Weighted cluster bounds for the Hubbard model on the simple hexagonal lattice at n = 1

Spin-½ electrons move on an infinite three-dimensional lattice. The bond vectors, in the lattice basis, are of two types:
  α: (1,0,0), (0,1,0), (1,1,0), with t = 1
  β (between layers): (0,0,1), with t = 0.25
Each site has eight bonds.

  H = −Σ_bonds t T_ij + Σ_sites U d_i,

with T_ij = Σ_σ (c†_iσ c_jσ + h.c.), n_i = n_i↑ + n_i↓ and d_i = n_i↑ n_i↓. Here U = 4. There is n = 1 electron per site, and e is the ground-state energy per site. How well do clusters of 2 to 9 sites, and stars, bound e from below?

Bounds are rounded outwards (lower ones down, upper ones up), and levels are rounded down unless marked “about”. Unless stated otherwise, gaps and percentages come from the printed numbers.

Single bonds. Sharing each site's terms equally among its bonds writes H as a sum of two-site operators h.
  α, 3 per cell: h = −T_12 + 0.5(d_1 + d_2). Its covalent and even ionic singlets form [[0, −2], [−2, 0.5]]. With N = 0 to 4 electrons the lowest levels are 0, −1, 0.25 − 0.25√65 ≥ −1.7656, −0.5 and 1.
  β, 1 per cell: h = −0.25 T_12 + 0.5(d_1 + d_2). Its covalent and even ionic singlets form [[0, −0.5], [−0.5, 0.5]]. The levels are 0, −0.25, 0.25 − 0.25√5 ≥ −0.3091, 0.25 and 1.
The minima add, so e ≥ 3 × (−1.7656) − 0.3091 = −5.6059.

Stars. Give each site its own terms, with μ = 2, and half of each of its bonds. Its neighbours then enter through a single orbital 2, with hopping ½√(Σt²).
  Σt² = 6 × 1² + 2 × 0.25², so h = −√1.53125 T_12 + 4 d_1 − 2 n_1, with lowest levels 0, −1 − 1.125√2 ≥ −2.5910, −1 − 0.25√114 ≥ −3.6693, −1 − 1.125√2 ≥ −2.5910 and 0 for N = 0 to 4.
So e ≥ −3.6693 + 2 = −1.6693.

Upper bounds come from trial states. Uncorrelated sites, filled at random so as to minimize just the on-site terms, have energy 0. A Hartree–Fock state with no appreciable local spins and about equal densities on all sites gives e ≤ −0.9911. Separate rods holding 7/12 of the bonds, in matrix-product states of bond dimension 50, give e ≤ −0.8805. A gap is the distance from a lower bound to −0.9911, relative to the energy 0.9911 gained over the uncorrelated sites.

Anderson's clusters. Averaging a ground state over the lattice's symmetries keeps its energy and gives equivalent terms equal means. So if a cluster operator h has the same total coefficient, for each type of term, as one cell of H − μ Σ n_i, then e − μ = ⟨h⟩, which is at least the lowest level λ of h over all sectors of particle number and Sᶻ. Each bound has its own best μ, and a cluster's means refer to a mixture of the lowest states of h with the right density. The table gives the lower bound on e when each total is shared equally, and when the shares are optimized. Sites are named by position, so 100 is the site at (1,0,0).
row | sites | shape | bonds | largest sector | equal weights | optimized | gap | seconds
(a) | 000 001 010 | path | 1α 1β | 9 | −5.3872 | −5.1029 | 415% | <0.1
(b) | 000 001 010 110 | triangle, one dangling site | 3α 1β | 36 | −2.8858 | −2.4572 | 148% | <0.1
(c) | 000 001 010 100 110 | two triangles, one dangling site | 5α 1β | 100 | −2.2904 | −2.0934 | 111% | 0.2
(d) | 001 010 011 021 111 121 | three triangles, one dangling site | 7α 1β | 400 | −2.2633 | −2.0211 | 104% | 0.4
(e) | 001 011 101 110 111 121 211 | four triangles, one dangling site | 9α 1β | 1225 | −2.1724 | −1.8737 | 89% | 2
(f) | 001 011 101 110 111 121 211 221 | six triangles, one dangling site | 12α 1β | 4900 | −2.0610 | −1.6721 | 69% | 5
(g) | 001 011 101 110 111 112 121 211 221 | six triangles, two dangling sites | 12α 2β | 15876 | −2.0277 | −1.6464 | 66% | 31
Optimized, (d) with 6 sites beats every equal-weight row.

Number the sites as listed, from 1. Row (a) has bonds α 13, β 12. Its optimized weights, at μ = 2, round to
  h = −3 T_13 − 0.25 T_12 + 2.52 d_1 + 1.48 d_3 − 1.26 n_1 − 0.74 n_3.
With 0, 1, 2, … electrons the lowest levels are about 0.00, −4.02, −7.103, −7.103, −7.103, −4.02, 0.00. The proved minimum gives e ≥ −7.1029 + 2 = −5.1029.

Row (c) has bonds α 13 14 15 35 45, β 12. Its optimized weights, at μ = 2.95, round to
  h = −1.28(T_13 + T_14)/2 − 0.73 T_15 − 0.99(T_35 + T_45)/2 − 0.25 T_12 + 1.76 d_1 + 0.14 d_2 + 1.06(d_3 + d_4)/2 + 1.04 d_5 − 1.33 n_1 + 0.02 n_2 − 0.66(n_3 + n_4)/2 − 0.98 n_5.
The levels are about 0.00, −2.52, −4.65, −4.92, −5.044, −5.045, −5.043, −4.73, −4.06, −3.17, −1.90. The proved minimum gives e ≥ −5.0447 + 2.95 = −2.0947. A separate certificate, not shown, has less rounded coefficients, and its own minimum over all particle numbers gives −2.0934.

Row (d) has bonds α 13 15 34 35 36 46 56, β 23. Its optimized weights, at μ = 3.11, round to
  h = −0.79(T_13 + T_34)/2 − 0.51(T_15 + T_46)/2 − 1.3(T_35 + T_36)/2 − 0.4 T_56 − 0.25 T_23 + 0.69(d_1 + d_4)/2 + 0.06 d_2 + 1.73 d_3 + 1.52(d_5 + d_6)/2 − 0.54(n_1 + n_4)/2 − 0.02 n_2 − 1.33 n_3 − 1.22(n_5 + n_6)/2.
The levels are about 0.00, −2.29, −4.17, −4.60, −4.95, −5.06, −5.131, −5.124, −5.06, −4.66, −4.07, −3.41, −2.22. The proved minimum gives e ≥ −5.1311 + 3.11 = −2.0211.

Row (f) has bonds α 12 13 15 25 26 35 37 56 57 58 68 78, β 45. In its certificate, at μ = 2.41, h is the sum over rows of the coefficient times the average of the operators.
operators | equal share | mean at equal shares (uncertified) | optimized coefficient, rounded
T_ij on α bonds, total −3:
  T_12, T_13, T_26, T_37, T_68, T_78 | 1/2 | 1.15 | −0.36
  T_15, T_25, T_35, T_56, T_57, T_58 | 1/2 | 0.50 | −2.64
d_i, total 4:
  d_1, d_2, d_3, d_6, d_7, d_8 | 3/4 | 0.16 | 1.3
  d_4 | 1/8 | 0.46 | 0
  d_5 | 1/8 | 0.17 | 2.7
n_i, total −2.41:
  n_1, n_2, n_3, n_6, n_7, n_8 | 3/4 | 0.94 | −0.92
  n_4 | 1/8 | 1.43 | 0.01
  n_5 | 1/8 | 0.93 | −1.5
The terms that leave no choice add −0.25 T_45.
The levels are about 0.00, −2.15, −3.40, −3.59, −3.79, −3.94, −4.078, −4.081, −4.082, −4.082, −4.068, −4.00, −3.92, −3.77, −3.60, −2.66, −0.82. The proved minimum gives e ≥ −4.0823 + 2.41 = −1.6723. A separate certificate with less rounded coefficients gives −1.6721. Equal weights let ⟨T_12⟩ exceed ⟨T_15⟩ by 0.65, and the optimum brings both to about 0.75.

Reweighting (f) gains 0.3889, or 36% of its gap at equal weights. By the unrounded bounds of separate runs, reweighting only T_ij gives 64% of that gain, only n_i gives 26% and only d_i gives 15%. Reweighting all but T_ij gives 28%, all but n_i gives 68% and all but d_i gives 68%.

The gap 0.6810 of (f) splits among the terms of H by the difference of their uncertified means:
term | coefficient per site | mean in the bound | in the best trial state | part of the gap
T_ij on α bonds | −3 | 0.7523 | 0.6520 | 0.301
T_ij on β bonds | −0.25 | 0.4733 | 0.1403 | 0.083
d_i | 4 | 0.1758 | 0.2500 | 0.297

Result: −1.6464 ≤ e ≤ −0.9911, a gap of 66%. The lower bound comes from row (g), by a separate certificate that is not shown.